The Neumann gap of a polyomino of 25 squares

· · · A B C
· D · E F ·
G H I J K L
M N O · P Q
R S T · U V
W · X · Y ·

With ∂ψ/∂n = 0 on the boundary of these 25 unit squares, the continuum −∇² has λ₁ = 0. Bound λ₂. Refine the bounds with high-order elements.

Bounds are rounded outwards (lower ones down, upper ones up). Widths come from the printed bounds.

Let m be the mean of ψ on a square. Over adjacent pairs, Σ(m − m′)² ≤ ∫|∇ψ|², and the variance within the squares is at most ∫|∇ψ|²/π². Adding the variances between and within them gives 1/λ₂ ≤ 1/a + 1/π², where a is the gap of the squares' graph Laplacian.

Dropping BF, FK, MN, NO, PQ, RS, ST and UV leaves a tree. Join every pair of squares by its path. By Cauchy–Schwarz, 25/a is at most the largest total length of the paths through one link.

link | smaller side | sizes | each side's summed distances to it | total length
IJ | DGHIMNORSTWX | 12, 13 | 28, 31 | 12×13 + 13×28 + 12×31 = 892
HI | DGHMNRSW | 8, 17 | 14, 50 | 8×17 + 17×14 + 8×50 = 774
JK | KLPQUVY | 7, 18 | 12, 52 | 7×18 + 18×12 + 7×52 = 706
EJ | ABCEF | 5, 20 | 7, 59 | 5×20 + 20×7 + 5×59 = 535
GH | GMRW | 4, 21 | 6, 71 | 4×21 + 21×6 + 4×71 = 494
GM | MRW | 3, 22 | 3, 92 | 3×22 + 22×3 + 3×92 = 408
AE | ABC | 3, 22 | 3, 80 | 3×22 + 22×3 + 3×80 = 372
KL | LQV | 3, 22 | 3, 76 | 3×22 + 22×3 + 3×76 = 360
KP | PUY | 3, 22 | 3, 76 | 3×22 + 22×3 + 3×76 = 360
IO | OTX | 3, 22 | 3, 66 | 3×22 + 22×3 + 3×66 = 330
MR | RW | 2, 23 | 1, 114 | 2×23 + 23×1 + 2×114 = 297
AB | BC | 2, 23 | 1, 102 | 2×23 + 23×1 + 2×102 = 273
LQ | QV | 2, 23 | 1, 98 | 2×23 + 23×1 + 2×98 = 265
PU | UY | 2, 23 | 1, 98 | 2×23 + 23×1 + 2×98 = 265
OT | TX | 2, 23 | 1, 88 | 2×23 + 23×1 + 2×88 = 245
HN | NS | 2, 23 | 1, 78 | 2×23 + 23×1 + 2×78 = 225
RW | W | 1, 24 | 0, 137 | 24 + 137 = 161
BC | C | 1, 24 | 0, 125 | 24 + 125 = 149
QV | V | 1, 24 | 0, 121 | 24 + 121 = 145
UY | Y | 1, 24 | 0, 121 | 24 + 121 = 145
TX | X | 1, 24 | 0, 111 | 24 + 111 = 135
NS | S | 1, 24 | 0, 101 | 24 + 101 = 125
EF | F | 1, 24 | 0, 85 | 24 + 85 = 109
DH | D | 1, 24 | 0, 80 | 24 + 80 = 104

So a ≥ 25/892 and λ₂ ≥ 0.0279. The full Laplacian has the diagonal (2, 3, 1, 1, 3, 3, 2, 4, 3, 3, 4, 2, 3, 4, 3, 3, 3, 3, 3, 3, 3, 2, 1, 1, 1). With 0.0672 taken off it, the pivots are 1.93, 2.42, 0.519, 0.933, 2.22, 1.32, 1.93, 2.34, 2.51, 1.79, 1.96, 1.42, 2.27, 2.69, 1.73, 2.19, 1.34, 2.30, 1.64, 1.03, 2.03, −0.175, 1.39, 0.953, 0.0012. Only V's is negative, so a > 0.0672 and λ₂ ≥ 0.0667. From above, try a bilinear ψ with these corner values:

  ·   ·   ·  11  12  13  13
  · −14 −14  10  11  12  13
−17 −15 −12   2   9  14  17
−17 −16 −12  −5  12  17  18
−19 −18 −16 −15  19  19  20
−20 −19 −18 −18  22  22  21
−21 −21 −19 −19  23  23   ·

Summed from A to Y, ∫|∇ψ|² = (12 + 12 + 4 + 24 + 282 + 70 + 16 + 76 + 784 + 988 + 204 + 52 + 30 + 112 + 426 + 184 + 30 + 12 + 28 + 40 + 54 + 28 + 16 + 6 + 6)/6 = 1748/3, ∫ψ² = (4362 + 5190 + 5854 + 6816 + 2436 + 4792 + 9514 + 6844 + 2020 + 1198 + 6186 + 9826 + 11040 + 8704 + 5388 + 10186 + 12336 + 13002 + 11356 + 10120 + 15156 + 15142 + 14770 + 12324 + 18228)/36 = 111395/18 and ∫ψ = 1/4. Without its mean, ψ gives λ₂ ≤ 0.0942. On triangles of diameter h, Crouzeix–Raviart elements with Liu's correction, and conforming linear ones, give these lower and upper bounds:

h | edges | lower | upper | width/upper | time
1 | 168 | 0.0732 | 0.0966 | 24% | 10 ms
1/2 | 636 | 0.0796 | 0.0891 | 11% | 20 ms
1/4 | 2472 | 0.0823 | 0.0862 | 4.5% | 50 ms
1/8 | 9744 | 0.0835 | 0.0850 | 1.8% | 0.4 s (also bounding λ₃ to λ₆)

The finest mesh also proves λ₃ ≥ ρ = 0.252. For a normalized trial state u of energy Λ < ρ and a field σ with div σ = −Λu and σ·n = 0 on the walls, let η² = ∫|σ − ∇u|². Lehmann–Goerisch gives 1/λ₂ ≤ 1/Λ + ρη²/(Λ²(ρ − Λ)).

degree | triangles | η² | lower | upper Λ | width/upper | time
2 | 100 | 0.00305 | 0.0819 | 0.0864 | 5.2% | 20 ms
3 | 340, graded | 3.8×10⁻⁵ | 0.084209 | 0.084267 | 0.069% | 50 ms
4 | 580, graded | 1.05×10⁻⁶ | 0.0842383 | 0.0842399 | 0.0019% | 0.1 s